The transverse-field Ising model on a triangulated polyhedron with 12 vertices, at Γ = 0.5

With Pauli matrices on 12 sites, H = C − Γ Σ Xᵢ and C = Σ J ZᵢZⱼ over 30 bonds:
J = −1 on the path 1–2–…–12, 1–4, 1–5, 1–11, 2–4, 2–11, 2–12, 3–6, 3–12, 4–6, 5–8, 5–9, 5–11, 6–8, 6–12, 7–10, 7–12, 8–10, 9–11, 10–12
Bound the lowest energy E₀.

Bounds are rounded outwards (lower ones down, upper ones up), and the values g(b) are rounded down before they are summed. Errors come from the printed bounds.

C is least, −30, in 2 configurations, such as all up. So −30 − 12×0.5 = −36 ≤ E₀ ≤ −30. Give each site half of its bonds' energy, of size at most ½Σ|J|. Xᵢ anticommutes with that, so E₀ ≥ −4×√(0.5² + 2²) − 4×√(0.5² + 2.5²) − 4×√(0.5² + 3²) ≥ −30.610.

No off-diagonal element is positive, so E₀ ≥ min Hψ/ψ over configurations, for any ψ > 0 (Barta). Take ψ = r^(C/2) with r = 0.6. If flipping site i raises C by 2bᵢ, then Hψ/ψ = Σ g(bᵢ) with g(b) = −b/2 − 0.5×0.6ᵇ, which is at least −3.024 at b = 6, −2.539 at 5, −2.065 at 4, −1.608 at 3, −1.18 at 2, −0.8 at 1, −0.5 at 0, −0.334 at −1, −0.389 at −2, −0.815 at −3, −1.859 at −4, −3.931 at −5, −7.717 at −6. The worst configuration at each value of C:
C | configurations | down spins of the worst | Hψ/ψ
−30 | 2 | {} | 4g(6) + 4g(5) + 4g(4) ≥ −30.512
−22 | 8 | {1} | 2g(6) + 2g(5) + 5g(4) + 2g(3) + g(−4) ≥ −26.526
−20 | 8 | {2} | 2g(6) + 2g(5) + 4g(4) + g(3) + 2g(2) + g(−5) ≥ −27.285
−18 | 8 | {5} | g(6) + 2g(5) + 4g(4) + 2g(3) + 2g(2) + g(−6) ≥ −29.655
−16 | 16 | {1,2} | g(6) + 2g(5) + 4g(4) + 2g(2) + g(1) + g(−2) + g(−3) ≥ −20.726
−14 | 44 | {1,3} | 2g(5) + 6g(4) + 2g(1) + 2g(−4) ≥ −22.786
−12 | 56 | {2,7} | g(6) + 3g(4) + 3g(3) + 3g(2) + g(−4) + g(−5) ≥ −23.373
−10 | 104 | {3,5} | g(5) + 3g(4) + 2g(3) + 3g(2) + g(1) + g(−4) + g(−6) ≥ −25.866
−8 | 192 | {2,5} | g(5) + 3g(4) + g(3) + 3g(2) + g(1) + g(0) + g(−5) + g(−6) ≥ −26.83
−6 | 280 | {6,11} | 4g(3) + 6g(2) + 2g(−6) ≥ −28.946
−4 | 376 | {2,3,5} | g(5) + g(4) + g(3) + 4g(2) + g(0) + g(−1) + g(−2) + g(−3) + g(−6) ≥ −20.687
−2 | 472 | {3,5,7} | g(4) + 2g(3) + 3g(2) + 2g(1) + g(0) + 2g(−4) + g(−6) ≥ −22.356
0 | 592 | {2,5,7} | g(3) + 5g(2) + 2g(1) + g(0) + g(−4) + g(−5) + g(−6) ≥ −23.115
2 | 610 | {2,5,10} | g(4) + 3g(2) + 2g(1) + 3g(0) + 2g(−5) + g(−6) ≥ −24.284
4 | 584 | {2,3,5,7} | g(3) + 2g(2) + g(1) + 3g(0) + g(−1) + g(−2) + g(−3) + g(−4) + g(−6) ≥ −17.382
6 | 440 | {2,3,5,10} | 2g(2) + g(1) + 4g(0) + g(−1) + g(−2) + g(−3) + g(−5) + g(−6) ≥ −18.346
8 | 224 | {2,5,6,7,9} | g(1) + 4g(0) + g(−1) + 4g(−2) + g(−3) + g(−5) ≥ −9.436
10 | 80 | {2,5,6,10} | 6g(0) + 2g(−1) + 2g(−4) + 2g(−5) ≥ −15.248
So Barta's bound is E₀ ≥ −30.512.

The eigenvector certifies −30.30842 ≤ E₀ ≤ −30.30841. It has mean X ≈ 0.10, and weight ≈ 0.97 on the 2 minima of C. Optimized Barta and Rayleigh bounds, with sizes counted after symmetry, and errors from that upper end relative to the 0.30841 that it gains below −30:
  log ψ ∝ C (1 parameter): −30.481 (56%) and −30.265 (14%)
  a weight per bond (6 parameters): −30.331 (7.3%) and −30.283 (8.2%)
  + ZᵢZⱼ at distance 2 (13 parameters): −30.3161 (2.5%) and −30.3044 (1.3%)
  + all ZᵢZⱼ (15 parameters): −30.3140 (1.8%) and −30.3048 (1.2%)
  + any function of each bᵢ (24 parameters, 0.5 s): −30.30845 (0.013%) and −30.30840 (<0.01%)
Minimizing ⟨H⟩ subject only to ⟨O†O⟩ ≥ 0 needs no enumeration. It gives −30.346 (12%; 48 moments) with O spanned by 1 and single Paulis, −30.346 (12%; 135 moments) with bond ZZ too and −30.30855 (0.045%; 1062 moments, 3 s) with all bond strings.

The two simple lower bounds at other fields, each retuned:
Γ | anticommutation ≥ | r | Barta ≥ | E₀ ≤
0.25 | −30.16 | 0.53 | −30.15 | −30.07
1 | −32.37 | 0.672 | −31.74 | −31.23
3 | −47.02 | 0.8285 | −44.22 | −41.43
10 | −123.79 | 0.948 | −121.99 | −120.84